A spin glass with local fields on the two-leg ladder, repeating every 18 sites

The infinite two-leg ladder consists of the integer points (x, y) with y = 0 or 1, with metric R² = x² + y². Spins σ = ±1 have H = −Σ J σσ′ − Σ η σ, with bonds on the pairs at R² = 1. The couplings have period (9,0). A cell's sites are a (0,0), b (1,0), c (2,0), d (3,0), e (4,0), f (5,0), g (6,0), h (7,0), i (8,0), j (0,1), k (1,1), l (2,1), m (3,1), n (4,1), o (5,1), p (6,1), q (7,1), r (8,1). Two letters name a bond, which may cross into the next cell. Unless listed, J = 1 and η = 0.

Sample 1: J = −1 on bc, cd, gh, jr, kl, pq; η = −1 on g, n; η = 1 on a, d; η = −2 on c; η = 2 on l, q, r.
Sample 2: J = −1 on lm; η = −1 on a, i, p; η = 1 on r; η = −2 on g, l; η = 2 on c, d, q.
Sample 3: J = −1 on ab, dm, jr, qr; η = −1 on d, i; η = 1 on g, h; η = −2 on c, e, j, k, m, r; η = 2 on a.
Sample 4: J = −1 on en, hq, pq; η = 1 on a, f, m; η = −2 on n; η = 2 on b.

Bound each sample's ground-state energy per cell, E₀, over all configurations of the infinite lattice.

Per cell, E = −S + 2W, where S is the sum of the strengths |J| and |η|, and W is that sum over the broken (positive) terms. A loop with a negative product of J, or a path [a…b] with a negative product of J and its two end fields, must break one of these terms. If such loops and paths are weighted so that those through each term add to at most its strength, their total weight is at most W. Those tried here repeat no letter, paths have at most 6 terms, and loops must close in the infinite lattice.

Sample 1 has S = 39. Its shortest candidate has 3 terms ([cl]), and the best weights give W ≥ 1. Breaking cl in every cell would pay for it, but gives airj no break. Allowing up to 4, 5 terms (8, 17 candidates) gives 3, 5.
The certificate puts weight 1 on [cl], airj, [abkl], [cdmn], [defg]. So E₀ ≥ −39 + 2·5 = −29.
Setting σ = −1 only on c, e, f, g, n, o, p breaks cl, de, jr, kl, mn, so W = 5 and E₀ = −29. The shortest loops and paths proved 20% of W. A ground state can break terms with spare strength only at zero density, and here these are bc, en, fo, gh, gp, hi, hq, jk, lm, no, op, pq, qr, q, r.

Sample 2 has S = 41. Its shortest candidates have 3 terms ([cl], [ir], [pq]), and the best weights give W ≥ 3. Breaking cl, ir, pq in every cell would pay for these, but gives [abc] no break. Allowing up to 4, 5, 6 terms (13, 28, 51 candidates) gives 5, 6, 7.
The certificate puts weight 1 on [cl], [ajr], [gpq], [ihq], [cbkl], [defg], [dmnop]. So E₀ ≥ −41 + 2·7 = −27.
Setting σ = −1 only on l breaks cl, kl, a, g, i, p (a single letter is a field), so W = 7 and E₀ = −27. The shortest loops and paths proved 43% of W. Strength is spare on ab, ai, cd, en, fo, gh, ir, jk, lm, qr.

Sample 3 has S = 45. Its shortest candidates have 3 terms ([ai], [aj], [dm], [hi], [jr]), and the best weights give W ≥ 4. Breaking aj, dm, jr, i in every cell would pay for these, but gives hirq no break. Allowing up to 4, 5, 6 terms (19, 34, 75 candidates) gives 6, 6, 7.
The certificate puts weight 1 on [ai], [aj], [dm], [jr], hirq, [efgh], [enopg]. So E₀ ≥ −45 + 2·7 = −31.
Setting σ = +1 only on a breaks ai, aj, dm, jr, qr, g, h, so W = 7 and E₀ = −31. The shortest loops and paths proved 57% of W. Strength is spare on ab, bc, bk, cd, cl, de, fo, jk, kl, lm, mn, pq, c, k, m, r.

Sample 4 has S = 34. Its shortest candidate has 3 terms ([mn]), and the best weights give W ≥ 1. Breaking mn in every cell would pay for it, but gives efon no break. Allowing up to 4 terms (5 candidates) gives 3.
The certificate puts weight 1 on [mn], hirq, [fon]. So E₀ ≥ −34 + 2·3 = −28.
Setting σ = −1 only on n, q breaks mn, no, qr, so W = 3 and E₀ = −28. The shortest loops and paths proved 33% of W. Strength is spare on ab, ai, aj, bc, bk, cd, cl, de, dm, ef, en, fg, gh, gp, jk, jr, kl, lm, op, pq, a, b.

All this took 0.08 s.